Bounds from concavity in the periodic Anderson model on the two-leg ladder at n = 2

Spin-½ electrons move on an infinite one-dimensional lattice with sites A and B in each cell. Each site i also has a second orbital, labelled i′. Each cell's bonds, with the far end's cell offset in brackets, are of two types:
  α (legs): A–A(1), B–B(1), with t = 1
  β (rungs): A–B, with t = 1.5
Each site has three bonds.

  H = −Σ_bonds t T_ij + Σ_sites [U₂ d_i′ − v T_ii′],

with T_ij = Σ_σ (c†_iσ c_jσ + h.c.), n_i = n_i↑ + n_i↓ and d_i = n_i↑ n_i↓. Here U₂ = 4 and v = 0.5. There are n = 2 electrons per site, or 4 per cell, and e is the ground-state energy per site. What do energy bounds at other values of v prove about w = ⟨∂H/∂v⟩ per site, in any ground state at v = 0.5?

Bounds on e and w are rounded outwards (lower ones down, upper ones up), and a tiny safety margin can shift even round values. Gaps come from the printed numbers.

Here w = −⟨T_ii′⟩, averaged over equivalent terms. The ground state at v = 0.5 is a trial state at any other v, so e(v) ≤ e(0.5) + (v − 0.5)w. A lower bound at a larger v therefore limits w from below, and one at a smaller v from above.

Lower bounds come from Anderson's argument. In a symmetry-averaged state equivalent terms have equal means, so one cell of H − μ Σ (n_i + n_i′) has the same mean as any cluster operator h with the same total coefficient for each type of term. That mean is at least the lowest level of h over all particle numbers, or the sum of these if several clusters share h. All sites are equivalent. The coefficients are optimized on the sites A0 B0 (I) and A0 A1 (II), and then on A0 B0 A1 B1, in 2 s a point. Sites are named by position, so B1 is site B of cell 1. Upper bounds are from matrix-product states of bond dimension up to 56. The gap between the two is given relative to the energy that the upper bound gains over uncorrelated sites, filled at random so as to minimize just the on-site terms.

At v = 0.5, with sites numbered from 1 as listed, the coefficients on two sites, at μ = 0.17, round to
  h on I = −0.42(T_11′ + T_22′)/2 − 1.5 T_12 + 3.28(d_1′ + d_2′)/2 − 0.19(n_1 + n_2)/2 − 0.14(n_1′ + n_2′)/2.
  h on II = −0.58(T_11′ + T_22′)/2 − 2 T_12 + 4.72(d_1′ + d_2′)/2 − 0.15(n_1 + n_2)/2 − 0.2(n_1′ + n_2′)/2.
With 0, 1, 2, … electrons the lowest levels are about 0.00, −1.62, −3.25, −3.339, −3.376, −2.16, −0.74, 0.91, 2.62 on I; 0.00, −2.12, −4.23, −4.36, −4.414, −2.72, −0.75, 1.59, 4.02 on II. The proved minima give e ≥ [−3.3758 − 4.4137 + 0.17 × 4]/2 ≥ −3.555.

At v = 1, the coefficients on two sites, at μ = 0.31, round to
  h on I = −0.86(T_11′ + T_22′)/2 − 1.5 T_12 + 3.43(d_1′ + d_2′)/2 − 0.25(n_1 + n_2)/2 − 0.25(n_1′ + n_2′)/2.
  h on II = −1.14(T_11′ + T_22′)/2 − 2 T_12 + 4.57(d_1′ + d_2′)/2 − 0.37(n_1 + n_2)/2 − 0.37(n_1′ + n_2′)/2.
The levels are about 0.00, −1.74, −3.48, −3.689, −3.712, −2.73, −1.32, 0.50, 2.43 on I; 0.00, −2.34, −4.67, −4.969, −5.019, −3.72, −1.87, 0.54, 3.09 on II. The proved minima give e ≥ [−3.7120 − 5.0190 + 0.31 × 4]/2 ≥ −3.746.

The table's other lower bounds, including all those on 4 sites, come from separate certificates that are not shown. Unless stated otherwise, what follows uses the better lower bound in each row.
v | lower bound, 2 sites | lower bound, 4 sites | upper bound | uncorrelated sites | gap
0 | −3.501 | −2.001 | – | – | –
0.125 | −3.504 | −2.011 | – | – | –
0.25 | −3.514 | −2.045 | −1.696 | −0.368 | 26%
0.375 | −3.531 | −2.105 | – | – | –
0.5 | −3.555 | −2.186 | −1.846 | −0.762 | 31%
0.75 | −3.630 | −2.397 | – | – | –
1 | −3.746 | −2.656 | −2.352 | −1.604 | 41%
1.5 | −4.130 | −3.299 | – | – | –
2 | −4.713 | −4.063 | – | – | –

The chords from v = 0.5 are:
  to 0: w ≤ (−1.846 + 2.001)/0.5 ≤ 0.310
  to 0.125: w ≤ (−1.846 + 2.011)/0.375 ≤ 0.440
  to 0.25: w ≤ (−1.846 + 2.045)/0.25 ≤ 0.796
  to 0.375: w ≤ (−1.846 + 2.105)/0.125 ≤ 2.072
  to 0.75: w ≥ (−2.397 + 1.846)/0.25 ≥ −2.204
  to 1: w ≥ (−2.656 + 1.846)/0.5 ≥ −1.620
  to 1.5: w ≥ (−3.299 + 1.846) ≥ −1.453
  to 2: w ≥ (−4.063 + 1.846)/1.5 ≥ −1.478
So −1.453 ≤ w ≤ 0.310, from v = 1.5 and 0. The trial state has −0.743 (uncertified). With two sites the range is −1.912 to 3.310. The short chord to 0.75 is not the best, and over so small a step the gap 0.34 amounts to 1.4 in w.

At v = 0.25 the best chords go to 1 and 0: w ≥ (−2.656 + 1.696)/0.75 ≥ −1.280 and w ≤ (−1.696 + 2.001)/0.25 ≤ 1.220, against −0.451 in the trial state.
At v = 1 the best chords go to 2 and 0.25: w ≥ (−4.063 + 2.352) ≥ −1.711 and w ≤ (−2.352 + 2.045)/0.75 ≤ −0.409, against −1.250 in the trial state.
These two ranges overlap, so they do not prove that w changes at all. Concavity also fills in the table: e(0.625) is at least the average of −2.186 and −2.397, so at least −2.292, and at most −1.846 + 0.125 × (0.310) ≤ −1.807.